LiH₃⁵⁺ as a regular tetrahedron: a lower bound from the local energy, built term by term

An electron moves around these fixed nuclei, with positions (x, y, z) in bohr:
  1: charge 3 at (0.07, 0, 0.05)
  2: charge 1 at (−0.43, 0.5, −0.65)
  3: charge 1 at (−0.43, −0.5, −0.65)
  4: charge 1 at (−0.93, 0, 0.05)
E is the ground-state energy. In atomic units, without the constant repulsion between the nuclei, H = −∇²/2 + V, where V is the sum over the nuclei of −(charge)/(distance from the nucleus). Write Δ for ∇².
A variational calculation with many Gaussians gives E ≈ −7.636 (computed). The task is to prove a lower bound without a basis set.

Terms that are alike share a coefficient, and are written as sums:
  Σ is over all the nuclei
  Σ_A is over nucleus 1
  Σ_B is over nuclei 2, 3 and 4
  Σ_K is over the pairs (1, 2), (1, 3) and (1, 4), 0.99 apart
  Σ_L is over the pairs (2, 3), (2, 4) and (3, 4), 1.0 apart
  Σ_T is over the triples (1, 2, 3), (1, 2, 4) and (1, 3, 4)
  Σ_U is over the triple (2, 3, 4)
Inside a sum, a, b and d are the electron's distances from the first, second and third nucleus. So |∇a| = 1 and Δa = 2/a, and c = ∇a·∇b is the cosine of the angle between the directions to the two nuclei. Also r² = x² + y² + z².

The local energy of φ = exp(−S) is
  W = Hφ/φ = V + ΔS/2 − |∇S|²/2.
For any state ψ, integration by parts gives ⟨ψ|H − W|ψ⟩ = ∫|∇ψ − ψ∇φ/φ|²/2 ≥ 0, so E ≥ inf W (Barta's inequality). Here S must be finite inside the region. It may have cusps, but no kink across a surface, which would add a delta function to W. W is concave in the coefficients of S, so optimizing them is a convex problem with one constraint for each configuration, and only a few constraints are active. Adding a multiple of f to S changes W at the rate Δf/2 − ∇S·∇f. It can raise the best bound by at most its coefficient times the sum of these rates, weighted by the active constraints' Lagrange multipliers. Limits are for ε → 0⁺. Where W diverges, the constraint is that its leading coefficient is not negative, and the rates are those of that coefficient. The rates use the printed coefficients. Multipliers and optimized values are only computed. The multipliers add up to 1, apart from those where W diverges, and negligible ones are left out. “Proved” means that W ≥ the bound was verified for all configurations by interval arithmetic on boxes, with 1/r as a coordinate far away, and with each pole bounded through its coefficient. Proved bounds are rounded down, and the gaps and their percentages come from the bounds and E as printed.

Start with S = α Σ_A(a) + β Σ_B(a), a product of orbitals on all the nuclei. W's poles at the nuclei must not be negative, so α ≥ 3 and β ≥ 1. But far away all the ∇a are parallel, so |∇S|² tends to at least 36, and the best bound is only −18. S needs each cusp only near its own nucleus.

Each new term comes from a scan of simple ones, with additive constants sized from the variational calculation. Every candidate in turn is added, with all the coefficients roughly optimized, and one is picked by how close its bound comes to the computed E, with a penalty for a long formula. The other candidates shown are sampled afterwards, favouring those that gain, but leaving out any that beat it or nearly tie. Pairs of the candidates shown are tried too, though some may be skipped. A pair is kept only if it looks clearly better than those tried that include the term picked and have no tiny coefficient. The search also tries dropping a term that it added earlier. These tries are reported only when they are adopted.

Round 1. About 140 candidates are tried for a term γf, including these:
  f = Σ_K((a − b)²/(a + b)²), Δf = Σ_K(4(a − b)/(a(a + b)²) − 4(a − b)/(b(a + b)²) + 4(1 − c)/(a + b)² − 4(a − b)²/(a(a + b)³) − 4(a − b)²/(b(a + b)³) + 12(1 + c)(a − b)²/(a + b)⁴).
  f = ln(10 Σ_A(exp(−1.5a)) + Σ_B(exp(−1.5a))).
  f = Σ_L((a − b)²), Δf = Σ_L(12 − 4a/b − 4b/a − 4c).
  f = Σ_L(ln(a² + b²)), Δf = Σ_L(12/(a² + b²) − 4a²/(a² + b²)² − 4b²/(a² + b²)² − 8abc/(a² + b²)²).
  f = Σ_L((a − b)²/(a + b)²), Δf = Σ_L(4(a − b)/(a(a + b)²) − 4(a − b)/(b(a + b)²) + 4(1 − c)/(a + b)² − 4(a − b)²/(a(a + b)³) − 4(a − b)²/(b(a + b)³) + 12(1 + c)(a − b)²/(a + b)⁴).
  f = Σ_K(a/(a + b)), Δf = Σ_K(2/(a(a + b)) − 2(2 + c)/(a + b)² − 2a/(b(a + b)²) + 4a(1 + c)/(a + b)³).
  f = ln(2 Σ_A(exp(−3a)) + Σ_B(exp(−3a))).
With all the coefficients optimized again:
  f | best γ | bound
  Σ_K((a − b)²/(a + b)²) | −0.27 | −9.89
  ln(10 Σ_A(exp(−1.5a)) + Σ_B(exp(−1.5a))) | −2.7 | −7.79
  Σ_L((a − b)²) | −0.19 | −10.46
  Σ_L(ln(a² + b²)) | no gain (meaning under about 1% of what is left to gain)
  Σ_L((a − b)²/(a + b)²) | −0.27 | −11.51
  Σ_K(a/(a + b)) | no gain
  ln(2 Σ_A(exp(−3a)) + Σ_B(exp(−3a))) | −0.56 | −8.03
Keep ln(10 Σ_A(exp(−1.5a)) + Σ_B(exp(−1.5a))), so that S = α Σ_A(a) + β Σ_B(a) + γ ln(10 Σ_A(exp(−1.5a)) + Σ_B(exp(−1.5a))).
With γ = −2.7, β = 0.048 and α = −0.7, E ≥ −7.801 is proved, which leaves a gap of 0.17 to the computed E.
At the optimum, the active constraints are:
  (1) (0.27, 0, 0.19), 0.24 from nucleus 1: multiplier 0.44
  (2) (−0.41, 0, −0.29), 0.59 from nucleus 1: multiplier 0.39
  (3) (0.18, 0, −0.42), 0.48 from nucleus 1: multiplier 0.17

Round 2. About 140 candidates are tried for a term δf, including these:
  f = Σ_A(√(0.5 + a²)), Δf = Σ_A(3/√(0.5 + a²) − a²/((0.5 + a²)√(0.5 + a²))).
  f = Σ_K(a/(1 + b)), Δf = Σ_K(2/(a(1 + b)) − 2a/(b(1 + b)²) − 2c/(1 + b)² + 2a/(1 + b)³).
  f = Σ_L(ln(0.5 + (a − b)²)), Δf = Σ_L(4(a − b)/(a(0.5 + (a − b)²)) − 4(a − b)/(b(0.5 + (a − b)²)) + 4(1 − c)/(0.5 + (a − b)²) + 8(a − b)²(c − 1)/(0.5 + (a − b)²)²).
  f = Σ_K(ln(a + b)), Δf = Σ_K(2/(a(a + b)) + 2/(b(a + b)) − 2(1 + c)/(a + b)²).
  f = Σ_K(1/(a² + b²)), Δf = Σ_K(−12/(a² + b²)² + 8a²/(a² + b²)³ + 8b²/(a² + b²)³ + 16abc/(a² + b²)³).
  f = ln(5 Σ_A(exp(−2.5a)) + Σ_B(exp(−2.5a))).
With all the coefficients optimized again:
  f | rates at (1), (2), (3) | weighted sum | best δ | bound
  Σ_A(√(0.5 + a²)) | 0.81, 0.088, −0.043 | 0.38 | 0.13 | −7.766
  Σ_K(a/(1 + b)) | 0.74, −1.4, −1.3 | −0.44 | −0.17 | −7.729
  Σ_L(ln(0.5 + (a − b)²)) | 4.1, 16, −1.2 | 7.8 | 0.0087 | −7.773
  Σ_K(ln(a + b)) | −5.9, 3.7, −2.4 | −1.6 | −0.063 | −7.713
  Σ_K(1/(a² + b²)) | 11, −11, 4.1 | 1.2 | no gain
  ln(5 Σ_A(exp(−2.5a)) + Σ_B(exp(−2.5a))) | −1.2, 0.77, 2.2 | 0.15 | 0.19 | −7.769
Keep Σ_K(ln(a + b)), so that S = α Σ_A(a) + β Σ_B(a) + γ ln(10 Σ_A(exp(−1.5a)) + Σ_B(exp(−1.5a))) + δ Σ_K(ln(a + b)).
With δ = −0.06, γ = −2.5, β = 0.104 and α = −0.33, E ≥ −7.717 is proved, which leaves a gap of 0.081.
At the optimum, the active constraints are:
  (1) (0.39, 0, 0.27), 0.39 from nucleus 1: multiplier 0.51
  (2) (−0.37, 0, −0.27), 0.54 from nucleus 1: multiplier 0.49
  (3) (0.07 + ε, 0, 0.05), on nucleus 1: εW → α − 1.41γ + 3.01δ − 3 (to three digits), multiplier 0.58

Round 3. About 140 candidates are tried for a term ηf, including these:
  f = Σ_U(ln(a² + b² + d²)).
  f = Σ_L(ab/(1 + a + b)), Δf = Σ_L(2a/(b(1 + a + b)) + 2b/(a(1 + a + b)) + 2c/(1 + a + b) − 2a(2 + c)/(1 + a + b)² − 2b(2 + c)/(1 + a + b)² + 4ab(1 + c)/(1 + a + b)³).
  f = Σ_K((a − b)⁴), Δf = Σ_K(8(a − b)³/a − 8(a − b)³/b + 24(1 − c)(a − b)²).
  f = Σ_A(√(0.05 + a²)), Δf = Σ_A(3/√(0.05 + a²) − a²/((0.05 + a²)√(0.05 + a²))).
  f = Σ_T(1/(a + b + d)).
With all the coefficients optimized again:
  f | rates at (1), (2), (3) | weighted sum | best η | bound
  Σ_U(ln(a² + b² + d²)) | −3.9, 9.3, 0 | 2.6 | 0.012 | −7.685
  Σ_L(ab/(1 + a + b)) | −3.4, 2.3, 0 | −0.61 | −0.058 | −7.681
  Σ_K((a − b)⁴) | −12, 0.46, −12 | −13 | −0.0035 | −7.680
  Σ_A(√(0.05 + a²)) | −0.50, −0.11, 0 | −0.31 | −0.039 | −7.703
  Σ_T(1/(a + b + d)) | 2.7, −3.8, −0.76 | −0.93 | −0.027 | −7.689
Keep Σ_K((a − b)⁴), so that S = α Σ_A(a) + β Σ_B(a) + γ ln(10 Σ_A(exp(−1.5a)) + Σ_B(exp(−1.5a))) + δ Σ_K(ln(a + b)) + η Σ_K((a − b)⁴).
With η = −0.0035, δ = −0.06, γ = −2.42, β = 0.111 and α = −0.246, E ≥ −7.682 is proved, which leaves a gap of 0.046.
At the optimum, the active constraints are:
  (1) (0.436, 0, −0.006), 0.37 from nucleus 1: multiplier 0.52
  (2) (−0.42, 0, −0.3), 0.60 from nucleus 1: multiplier 0.29
  (3) (−0.03, 0, −0.03), 0.13 from nucleus 1: multiplier 0.12
  (4) (−0.4, 0.78, −0.82), 0.33 from nucleus 2: multiplier 0.07

Round 4. About 140 candidates are tried for a term ζf, including these:
  f = Σ_L((a − b)²/(a + b)²).
  f = Σ_U(ln(a² + b² + d²)).
  f = ln(0.03 Σ_A(exp(−3a)) + Σ_B(exp(−3a))).
  f = ln(0.03 Σ_A(exp(−6a)) + Σ_B(exp(−6a))).
  f = ln(Σ(1/(2 + a)²)), for which, with m for the sum, ∇m = Σ((−2/(2 + a)³)∇a), Δm = Σ(6/(2 + a)⁴ − 4/(a(2 + a)³)) and Δf = Δm/m − |∇m|²/m².
  f = ln(Σ(exp(−2.5a))), for which, with m for the sum, ∇m = Σ((−2.5 exp(−2.5a))∇a), Δm = Σ((6.25 − 5/a) exp(−2.5a)) and Δf = Δm/m − |∇m|²/m².
  f = Σ_T(ln(a² + b² + d²)).
With all the coefficients optimized again:
  f | rates at (1), (2), (3), (4) | weighted sum | best ζ | bound
  Σ_L((a − b)²/(a + b)²) | 0.22, 5.3, 1.2, 2.5 | 2.0 | 0.0050 | −7.671
  Σ_U(ln(a² + b² + d²)) | −3.4, 9.7, 6.7, −3.4 | 1.6 | 0.013 | −7.666
  ln(0.03 Σ_A(exp(−3a)) + Σ_B(exp(−3a))) | 5.8, −2.9, −7.0, 1.1 | 1.4 | 0.013 | −7.667
  ln(0.03 Σ_A(exp(−6a)) + Σ_B(exp(−6a))) | 9.2, 2.1, −7.2, 1.1 | 4.6 | 0.0024 | −7.671
  ln(Σ(1/(2 + a)²)) | 1.09, −0.824, −2.72, 1.01 | 0.072 | 0.34 | −7.664
  ln(Σ(exp(−2.5a))) | 2.74, −0.981, −8.99, 1.64 | 0.18 | 0.038 | −7.676
  Σ_T(ln(a² + b² + d²)) | −10, 20, 24, −11 | 2.7 | 0.0054 | −7.667
Keep ln(Σ(1/(2 + a)²)), so that S = α Σ_A(a) + β Σ_B(a) + γ ln(10 Σ_A(exp(−1.5a)) + Σ_B(exp(−1.5a))) + δ Σ_K(ln(a + b)) + η Σ_K((a − b)⁴) + ζ ln(Σ(1/(2 + a)²)).
With ζ = 0.34, η = −0.005, δ = −0.046, γ = −2.6, β = 0.1422 and α = −0.423, E ≥ −7.665 is proved, which leaves a gap of 0.029.
At the optimum, the active constraints are:
  (1) (0.38, 0.24, −0.04), 0.40 from nucleus 1: multiplier 0.59
  (2) (−0.25, 0.29, −0.39), 0.38 from nucleus 2: multiplier 0.18
  (3) (−0.41, 0, −0.33), 0.59 from nuclei 2 and 3: multiplier 0.14
  (4) (0.01, 0, 0), 0.078 from nucleus 1: multiplier 0.07
  (5) (−0.26, 0.64, −0.63), 0.22 from nucleus 2: multiplier 0.02

Round 5. About 130 candidates are tried for a term κf, including these:
  f = ln(5 Σ_A(exp(−6a)) + Σ_B(exp(−6a))).
  f = 1/(0.2 + r²), Δf = 8r²/(0.2 + r²)³ − 6/(0.2 + r²)².
  f = 1/(0.05 + r²), Δf = 8r²/(0.05 + r²)³ − 6/(0.05 + r²)².
  f = Σ_T(1/(a + b + d)).
With all the coefficients optimized again:
  f | rates at (1), (2), (3), (4), (5) | weighted sum | best κ | bound
  ln(5 Σ_A(exp(−6a)) + Σ_B(exp(−6a))) | 5.0, 6.8, 9.9, −61, −15 | 0.99 | 0.0016 | −7.6628
  1/(0.2 + r²) | 12, 6.8, 6.6, −76, 4.4 | 4.0 | 0.0018 | −7.6583
  1/(0.05 + r²) | 50, 22, 24, −1200, 6.5 | −47 | −0.00012 | −7.6603
  Σ_T(1/(a + b + d)) | 2.33, −2.41, −3.27, −12.7, 1.40 | −0.38 | −0.012 | −7.6604
Keep 1/(0.2 + r²), so that S = α Σ_A(a) + β Σ_B(a) + γ ln(10 Σ_A(exp(−1.5a)) + Σ_B(exp(−1.5a))) + δ Σ_K(ln(a + b)) + η Σ_K((a − b)⁴) + ζ ln(Σ(1/(2 + a)²)) + κ/(0.2 + r²).
With κ = 0.0019, ζ = 0.37, η = −0.0042, δ = −0.04, γ = −2.64, β = 0.1406 and α = −0.469, E ≥ −7.66 is proved, which leaves a gap of 0.024.

In all, S = −0.469 Σ_A(a) + 0.1406 Σ_B(a) − 2.64 ln(10 Σ_A(exp(−1.5a)) + Σ_B(exp(−1.5a))) − 0.04 Σ_K(ln(a + b)) − 0.0042 Σ_K((a − b)⁴) + 0.37 ln(Σ(1/(2 + a)²)) + 0.0019/(0.2 + r²)
gives E ≥ −7.66. The gap is 0.31% of the binding energy, −E.